Positive kernels for the spin-½ chain with XX couplings (3/4)^(r − 1) and a transverse field

Each site n ∈ ℤ has a spin Sₙ of length ½ (ħ = 1), and

H = Σₙ Σᵣ J(r) (SˣₙSˣₙ₊ᵣ + SʸₙSʸₙ₊ᵣ) + Σₙ [−0.25 Sᶻₙ],

with J(r) = (3/4)^(r − 1) for every r ≥ 1. Bound the ground-state energy per site, e, with no cut-off on the range.

Bounds are rounded outwards (lower ones down, upper ones up), and each term of a lower bound, such as the self-energy, is rounded down. Gaps and percentages come from the printed numbers.

For a block of ℓ adjacent spins with total spin T, let Q(ℓ) = (Tˣ)² + (Tʸ)² ≥ 0. Summed over positions, it holds each pair at distance r < ℓ with weight 2(ℓ − r), and each [(Sˣₙ)² + (Sʸₙ)²] with weight ℓ. Since J = 1, 3/4, 9/16, 27/64, 81/256, 243/1024, … is convex, the numbers a(ℓ) = [J(ℓ − 1) − 2J(ℓ) + J(ℓ + 1)]/2 are positive: a(4) = 9/512, a(5) = 27/2048, a(6) = 81/8192, a(7) ≈ 0.00742, …. Per site, the sum of a(ℓ)Q(ℓ) over ℓ ≥ 4 is ½G(0) [(Sˣₙ)² + (Sʸₙ)²] + Σᵣ G(r) [SˣₙSˣₙ₊ᵣ + SʸₙSʸₙ₊ᵣ], where G equals J for r ≥ 3 and continues inwards along a straight line, G(2) = 45/64, G(1) = 27/32 and G(0) = 63/64. G is called a positive kernel because this operator is nonnegative. Odd blocks have half-integer spin and Q ≥ 1/2, so it is even at least (1/2)[a(5) + a(7) + …] ≥ 0.0150.

Taking that operator out of H leaves J − G = 5/32 at r = 1 and 3/64 at r = 2, the short-range terms, and the self-energy −(63/128) [(Sˣₙ)² + (Sʸₙ)²] = −63/256. Apart from that constant, this is the sum of the translates of

K = (5/64) (Sˣ₁Sˣ₂ + Sʸ₁Sʸ₂ + Sˣ₂Sˣ₃ + Sʸ₂Sʸ₃) + (3/64) (Sˣ₁Sˣ₃ + Sʸ₁Sʸ₃) − (1/12) (Sᶻ₁ + Sᶻ₂ + Sᶻ₃),

and so at least K's lowest level per site. The sectors of K begin at 0.125 for total Sᶻ = −3/2 (1 state), −0.003 for −½ (3), −0.086 for ½ (3) and −0.125 for 3/2 (1). So e ≥ −0.125 − 0.2461 + 0.015 = −0.3561.

A matrix-product state of bond dimension 24, with blocks of over 49 spins bounded piecewise by Cauchy–Schwarz, gives e ≤ −0.251. It has ⟨Q(4)⟩ = 0.50, ⟨Q(5)⟩ = 0.58, ⟨Q(6)⟩ = 0.57, ⟨Q(7)⟩ = 0.63 and ⟨Q(12)⟩ = 0.77. Its Σ a(ℓ)[⟨Q(ℓ)⟩ − min Q(ℓ)] over 4 ≤ ℓ ≤ 49 is 0.028, which is 27% of the gap from −0.251 down to −0.3561.

Using only blocks with ℓ ≥ 6 gives G(0), …, G(4) ≈ 0.7119, 0.6328, 0.5537, 0.4746, 0.3955, so J − G ≈ 0.3672, 0.1963, 0.0879, 0.0264. Sharing each remaining term unevenly among its copies on five spins gives

K = 0.0612 (Sˣ₁Sˣ₂ + Sʸ₁Sʸ₂) + 0.1224 (Sˣ₂Sˣ₃ + Sʸ₂Sʸ₃) + 0.1224 (Sˣ₃Sˣ₄ + Sʸ₃Sʸ₄) + 0.0612 (Sˣ₄Sˣ₅ + Sʸ₄Sʸ₅) + (1963/30000) (Sˣ₁Sˣ₃ + Sʸ₁Sʸ₃) + (1963/30000) (Sˣ₂Sˣ₄ + Sʸ₂Sʸ₄) + (1963/30000) (Sˣ₃Sˣ₅ + Sʸ₃Sʸ₅) + 0.04395 (Sˣ₁Sˣ₄ + Sʸ₁Sʸ₄) + 0.04395 (Sˣ₂Sˣ₅ + Sʸ₂Sʸ₅) + 0.0264 (Sˣ₁Sˣ₅ + Sʸ₁Sʸ₅) − (1/48) Sᶻ₁ − 0.0625 Sᶻ₂ − (1/12) Sᶻ₃ − 0.0625 Sᶻ₄ − (1/48) Sᶻ₅.

The lowest sectors of K begin at −0.098 for total Sᶻ = −½, −0.116 for ½, −0.123 for 3/2 and −0.125 for 5/2. So e ≥ −0.1250 − 0.1780 (self-energy) + 0.0084 (odd blocks) − 0.0001 (rounding of the couplings) = −0.2947.

Below, couplings that fit in a cluster are bounded by minimizing over density matrices with equal left and right marginals. The longer ones are each set to their least value, −0.5 J(r), or absorbed in a kernel that equals J at those distances. It is the straight line, or an optimized one that may hold any squares of weighted sums of 25 adjacent spins and reweight the odd blocks. A gap is the distance to −0.251 as a fraction of |e| ≈ 0.251.

spins | ΣJ beyond the cluster | bond by bond | gap | straight line | gap | optimized | gap | its time
3 | 2.3 | −1.50001 | 498% | −0.3561 | 42% | −0.323 | 29% | 0.1 s
4 | 1.7 | −1.240 | 394% | −0.321 | 28% | −0.286 | 14% | 0.09 s
5 | 1.3 | −0.951 | 279% | −0.2946 | 17% | −0.277 | 10% | 0.1 s
6 | 0.95 | −0.810 | 223% | −0.277 | 10% | −0.271 | 8.0% | 0.1 s
7 | 0.71 | −0.648 | 158% | −0.270 | 7.6% | −0.266 | 6.0% | 0.5 s
8 | 0.53 | −0.567 | 126% | −0.266 | 6.0% | −0.264 | 5.2% | 3 s

Altogether −0.264 ≤ e ≤ −0.251. The lower bound comes from the table's optimized entry for eight spins, by a separate certificate that is not printed. On eight spins the optimized kernel leaves a gap of 0.013, 24 times smaller than the 0.316 from bounding far bonds one by one. The kernels there, and the uncertified means of SˣₙSˣₙ₊ᵣ + SʸₙSʸₙ₊ᵣ, are:

r | J | straight-line G | optimized G | mean with the optimized G | in the trial state
0 | – | 0.40 | 0.34 | – | –
1 | 1.0 | 0.37 | 0.33 | −0.304 | −0.291
2 | 0.75 | 0.33 | 0.30 | 0.132 | 0.100
3 | 0.56 | 0.30 | 0.27 | −0.111 | −0.076
4 | 0.42 | 0.27 | 0.25 | 0.095 | 0.057
5 | 0.32 | 0.23 | 0.22 | −0.097 | −0.046
6 | 0.24 | 0.20 | 0.19 | 0.106 | 0.039
7 | 0.18 | 0.17 | 0.17 | −0.140 | −0.032